Ising model on the 1/5-depleted square lattice, with J₁, J₁′, J₂′ and h

The infinite 1/5-depleted square lattice consists of the integer points (x, y) with x + 2y not divisible by 5, with metric R² = x² + y². Each site has a spin σ = ±1, and H = Σ J σᵢσⱼ − Σ h σᵢ, counting each pair once, with couplings labelled by symmetry class.

class | R² | example | pairs per site
1 | 1 | (1,0) to (2,0) | 1
1′ | 1 | (0,1) to (1,1) | 1/2
2′ | 2 | (1,0) to (2,1), ends share 2 class-1 neighbours | 1/2

Bound the ground-state energy per site, E₀, for (J₁, J₁′, J₂′, h) = (10, −3, 3, 19), (3, 1, 2, 7) and (−4, −4, 2, 1).

With spatial averages M = ⟨σ⟩ and C = ⟨σᵢσⱼ⟩, the energy per site is E = J₁C₁ + (1/2)J₁′C₁′ + (1/2)J₂′C₂′ − hM. An inequality that holds in every state of a small cluster can be averaged over all the cluster's symmetry images. That makes it a linear constraint on these moments in any configuration, periodic or not. Below, a, b, c, … are the values on a cluster's sites, in order, and brackets give the classes of their pairs. Each step adds a constraint that the last optimum violates, and minimizes E again. The steps were picked from a wider search, with the final certificate known.

For (10, −3, 3, 19), E = −19M + 10C₁ − (3/2)C₁′ + (3/2)C₂′. Term by term, E ≥ −32 at the moments (M, C₁, C₁′, C₂′) = (1, −1, 1, −1).
On the pair a (1,0), b (2,0) [in class 1], L₁ = ⟨(1−a)(1−b)⟩ = 1 − 2M + C₁ ≥ 0. It was −2 at the last optimum; now linear programming gives E ≥ −13 at (0, −1, 1, −1).
On the right triangle a (1,0), b (2,0), c (1,1) [ab, ac in class 1; bc in 2′], ⟨(a+b+c)²⟩ = 3 + 4C₁ + 2C₂′ ≥ 1, as the sum is odd, so L₂ = 1 + 2C₁ + C₂′ ≥ 0. It was −2; now E ≥ −25/2 at (1/2, 0, 1, −1).
On (1,0), (2,1) [in class 2′], L₃ = ⟨(1−a)(1−b)⟩ = 1 − 2M + C₂′ ≥ 0. It was −1; now E ≥ −35/3 at (1/3, −1/3, 1, −1/3).
On the square a (1,0), b (2,0), c (1,1), d (2,1) [ab, ac, bd, cd in 1; ad, bc in 2′], ⟨(a+b+c+d−1)²⟩ = 5 − 8M + 8C₁ + 4C₂′ ≥ 1, so L₄ = 1 − 2M + 2C₁ + C₂′ ≥ 0. It was −2/3; now E ≥ −11 at (1/2, 0, 1, 0).
The certificate is E + 11 = 8L₁ + (1/2)L₃ + L₄ + (3/2)(1 − C₁′), in which no term is negative. From above, a search of periodic cells suggests σ = −1 only where 3x + y ≡ 1, 4 mod 10 (8-site cell). Per cell 4 of 8, 0 of 4 and 2 of 4 pairs are antiparallel, which matches the optimum, so E₀ = −11.
Relative to the ordering energy (a uniformly random configuration’s energy minus this one’s), 11, the gap went 191%, 18%, 14%, 6.1%, 0, and dropping one constraint reopens it to 73% (L₁), 9.1% (L₃) or 6.1% (L₄). For general couplings the multipliers are (h − J₂′)/2 on L₁, (J₂′ + h − 2J₁)/4 on L₃, (2J₁ + J₂′ − h)/4 on L₄ and −J₁′/2 on (1 − C₁′). Varying h alone, the proof holds for 17 ≤ h ≤ 23. Below 17 the structure is beaten by σ = −1 only where 2x − y ≡ 1, 4 mod 5 (4-site cell), with moments (0, −1, 1, 1). Above 23 it is beaten by σ = +1 everywhere, with moments (1, 1, 1, 1).

For (3, 1, 2, 7), E = −7M + 3C₁ + (1/2)C₁′ + C₂′. With L₁ to L₄, E ≥ −4 at (1/2, 0, −1, 0).
On (0,1), (1,1) [in class 1′], L₅ = ⟨(1−a)(1−b)⟩ = 1 − 2M + C₁′ ≥ 0. It was −1; now E ≥ −7/2 at (1/2, 0, 0, 0).
The certificate is E + 7/2 = 2L₁ + (1/2)L₃ + (1/2)L₄ + (1/2)L₅. Take σ = −1 only where 2x − y ≡ 2 mod 5 (4-site cell). Per cell 2 of 4, 1 of 2 and 1 of 2 pairs are antiparallel, which matches the optimum, so E₀ = −7/2.
Relative to the ordering energy, 7/2, the gap went 14%, 0, and dropping one constraint reopens it to 57% (L₁), 29% (L₃), 9.5% (L₄) or 14% (L₅). As M = 1/2 − (1/2)L₁ − (1/4)L₃ + (1/4)L₄, any configuration within ε of E₀ has 1/2 − (1/2)ε ≤ M ≤ 1/2 + (1/2)ε.

For (−4, −4, 2, 1), E = −M − 4C₁ − 2C₁′ + C₂′. With L₁ to L₅, E ≥ −7 at (0, 1, 1, −1).
On the sites of L₂, (b+c−a)² ≥ 1 gives L₆ = 1 − 2C₁ + C₂′ ≥ 0. It was −2; now E ≥ −6 at (1, 1, 1, 1).
The certificate is E + 6 = (1/2)L₃ + (1/2)L₆ + 3(1 − C₁) + 2(1 − C₁′). Take σ = +1 everywhere. Per cell 0 of 4, 0 of 2 and 0 of 2 pairs are antiparallel, which matches the optimum, so E₀ = −6.
Relative to the ordering energy, 6, the gap went 17%, 0, and dropping one constraint reopens it to 17% (L₆). Dropping just L₃ costs nothing. For general couplings the multipliers are h/2 on L₃, (J₂′ − h)/2 on L₆, h − J₁ − J₂′ on (1 − C₁) and −J₁′/2 on (1 − C₁′). Varying h alone, the proof holds for 0 ≤ h ≤ 2.

The searches whose results were kept took 0.3 s.